Lower bounds from spin-reflection positivity for an octagonal bipyramid in the attractive Hubbard model

The 10 sites have one orbital each, and the 24 bonds are 1–2–…–9, 1–8, 1–9, 1–10, 2–9, 2–10, 3–9, 3–10, 4–9, 4–10, 5–9, 5–10, 6–9, 6–10, 7–9, 7–10 and 8–10. The Hamiltonian is H = −t Σ hᵢⱼ + U Σ nᵢ↑nᵢ↓, where hᵢⱼ = Σσ (c†ᵢσ cⱼσ + h.c.) hops along a bond. Here t = 1 and U = −4, so energies are in units of t.

E(N) is the lowest energy of this finite lattice model with N electrons. We certify E(12) and its even neighbours.

Bounds are rounded outwards (lower ones down, upper ones up), unless marked ≈. Differences and percentages come from the printed numbers, and errors marked < are rounded up.

Every multiplet of 12 electrons has a state with six of each spin. Its amplitudes form a 210×210 matrix W, indexed by the up and down occupations a and b. H acts as L(W) = TW + WT + D∘W, where T is the one-body operator for six spinless fermions, ∘ multiplies entries and D(a, b) = −4a·b. So D is minus a Gram matrix.

Replacing a Hermitian W by |W| can't raise that term and changes no other, so some lowest state has W₀ ⪰ 0 (Lieb). If W ≻ 0 and L(W) ⪰ eW, then E(12) tr(W₀W) = tr(W₀L(W)) ≥ e tr(W₀W). This matrix form of Barta's bound needs only 210×210 factorizations for 44,100 amplitudes. The one-electron levels are −5.123, −1.414 (twice), 0 (three times), 1.414 (twice), 2 and 3.123. W = 1 has L(W) = 2T − 24, so the lowest six give e ≈ 2×(−7.951) − 24 = −39.902. The best determinant found gives −30.80049 and a converged Lanczos vector −32.58209. Errors below are measured from the latter, as shares of the correlation energy between the two, 1.78160.

The matrix exp(−βT) is a number-projected BCS state, and multiplying its entries by exp(−gD), a Gutzwiller factor, keeps it positive. With tr W² = 1 and δ = 10⁻⁷ added to the diagonal, the largest e and the Rayleigh quotient bracket E(12) (a dash is below −100):

β | g = 0 | g = 0.05 | g = 0.1 | g = 0.2 | g = 0.3
0.3 | [−34.5, −31.3] | [−35.0, −30.9] | [−35.6, −30.3] | [−36.6, −28.8] | [−37.5, −27.4]
0.5 | [–, −31.93] | [−33.57, −31.97] | [−34.2, −31.64] | [−35.3, −30.3] | [−36.4, −28.7]
0.7 | [–, −31.84] | [−41.4, −32.23] | [−33.25, −32.18] | [−34.5, −31.1] | [−35.6, −29.5]
1.5 | [–, −30.9] | [−66, −31.81] | [−42.0, −32.30] | [−35.3, −32.11] | [−34.7, −30.8]
3 | [–, −30.4] | [−85, −31.3] | [−60, −31.95] | [−50, −32.07] | [−50, −31.0]
10 | [–, −30.3] | [–, −31.3] | [–, −31.89] | [–, −32.03] | [–, −31.0]

The best lower bound here, at β = 0.7 and g = 0.1, errs by 37%, and the best upper bound, at β = 1.5 and g = 0.1, by 16%. The latter state's own lower bound is worse than that of W = 1. Lanczos vectors grown from W = 1 needn't be positive, so δ is tuned for their lower bounds.

steps | least eigenvalue of W | δ | E(12) ≥ | error | E(12) ≤ | error
4 | −0.02 | 0.03 | −34.63 | 115% | −31.619 | 54%
8 | −0.003 | 0.1 | −34.17 | 89% | −32.442 | 7.9%
12 | −0.001 | 0.01 | −33.35 | 43% | −32.564 | 1.0%
16 | 3×10⁻⁴ | 0.003 | −32.97 | 22% | −32.5810 | 0.061%
24 | 5×10⁻⁴ | 3×10⁻⁵ | −32.5916 | 0.53% | −32.58209 | <0.0006%

After 62 Lanczos steps, W's eigenvalues begin 0.752, 0.256, 0.256, 0.197 and 0.197. With δ = 10⁻⁷ it proves −32.58211 ≤ E(12) ≤ −32.58209, in 0.1 s. Other sectors go the same way.

N | size of W | free electrons | E(N) ≥ | E(N) ≤ | E(N) − E(N − 2)
6 | 120 | −15.902 | −21.2810 | −21.2809 | –
8 | 210 | −15.902 | −25.4055 | −25.4054 | [−4.1246, −4.1244]
10 | 252 | −15.902 | −29.1004 | −29.1002 | [−3.6950, −3.6947]
12 | 210 | −15.902 | −32.5822 | −32.5820 | [−3.4820, −3.4816]
14 | 120 | −13.074 | −35.2267 | −35.2266 | [−2.6447, −2.6444]
16 | 45 | −10.246 | −37.5577 | −37.5576 | [−2.3311, −2.3309]

So at N = 12 the next pair costs 0.8369 to 0.8376 more than the last, against 2.828 for free electrons.